A Landau-level droplet of ten spin-polarized fermions at L = 89 with V₁ and V₃ repulsion: bounds from smaller clusters

Ten spin-polarized fermions in the plane are restricted to one Landau level, with orbitals of angular momentum 0, 1, 2, … and total angular momentum L = 89, which leaves 29,292 states. A pair of relative angular momentum m (odd) has the energy V_m = 1 at m = 1, 0.5 at m = 3 and 0 beyond. Bound the least interaction energy E.

Bounds are rounded outwards (lower ones down, upper ones up), the certificate's constant down, and the first term of each S(x) up. Gaps come from the printed numbers.

The energy is Σ V_m n_m, where n_m ≥ 0 is the mean number of pairs with that m, so conditions on the n_m bound it from below. The m of the 45 pairs sum to 10/2 times the part of L that isn't in the centre of mass, so Σ m n_m ≤ 10·89/2 = 445, a mean m ≤ 89/9. That allows n₅ = 45, so it gives only E ≥ 0.

The guiding-centre structure factor at wave number √x is a mean square. Averaged over directions, that says S(x) = 5 exp(x/2) + Σ n_m L_m(x) ≥ 0, with Laguerre's L_m. With the first term rounded up, that optimum has S(0.7) ≈ 7.1 + 45·(−0.573) ≈ −18.7. Imposing it at 19 points up to x = 5 gives 3.87, at n₁ ≈ 3.87, n₅ ≈ 21.70, n₁₁ ≈ 3.81, n₁₃ ≈ 1.04, n₁₇ ≈ 3.76, n₁₉ ≈ 10.04 and n₂₉ ≈ 0.777 (rounded afterwards). The rounded certificate is V_m ≥ 0.5372 − 0.02714 m + 0.878 L_m(0.4) + 0.2147 L_m(1) + 0.08975 L_m(1.2) + 0.001582 L_m(4) + 0.003572 L_m(5) for m = 1, 3, …, 89, so E ≥ 45·0.5372 − 0.02714·445 − 0.878·6.11 − 0.2147·8.25 − 0.08975·9.12 − 0.001582·36.95 − 0.003572·60.92 ≥ 3.86. The unrounded certificate, which isn't printed, proves the stronger 3.87.

Clusters give another bound. Let e_k(M) be the least energy of k particles with angular momentum M. Any k of the ten have the same energy per pair as the whole, and a mean internal M ≤ 89(k − 1)/9, so the lower convex hull of e_k over all M ≤ 89 bounds that energy. Only M near the mean are listed, but the hull also takes in the others, bounded by diagonalization or by the hull for k − 1.
k = 3, mean M ≤ 178/9: the bound on e₃(15) is already 0, so there is no gain.
k = 4, mean M ≤ 89/3: for M = 25 to 34, e₄ ≥ 0.3893, 0.1125, 0.1125, 0.1092, 0.1092, 0, 0, 0, 0, 0. The hull rests on M = 26 and 30, so E ≥ (45/6)·[(1/12)·0.1125 + (11/12)·0] ≥ 0.07.

From above, the best single configuration, in the orbitals 0, 2, 3, 9, 10, 11, 12, 13, 14, 15, has n₁, n₃, …, n₁₅ ≈ 5.69, 6.14, 6.06, 5.22, 3.71, 3.62, 3.03, 2.07 and, from all its unrounded n_m, E ≤ 8.76. Diagonalization gives 4.45, 5.88, 7.85, 5.38, 3.85, 3.05, 2.55, 2.26 and E ≤ 7.40.
bound | largest matrix | E ≥ | gap/7.40 | time
pairs | 1 | 0.00 | 100% | –
pairs and S(x) | 1 | 3.87 | 48% | 0.5 s
k = 3 | 48 | 0.00 | 100% | 20 ms
k = 4 | 249 | 0.07 | 99% | 70 ms

For L = 86 to 91, the best of these methods, rerun at each L, put E in [4.27, 7.95], [4.14, 7.67], [4.00, 7.60], [3.87, 7.40], [3.73, 7.26], [3.60, 7.18].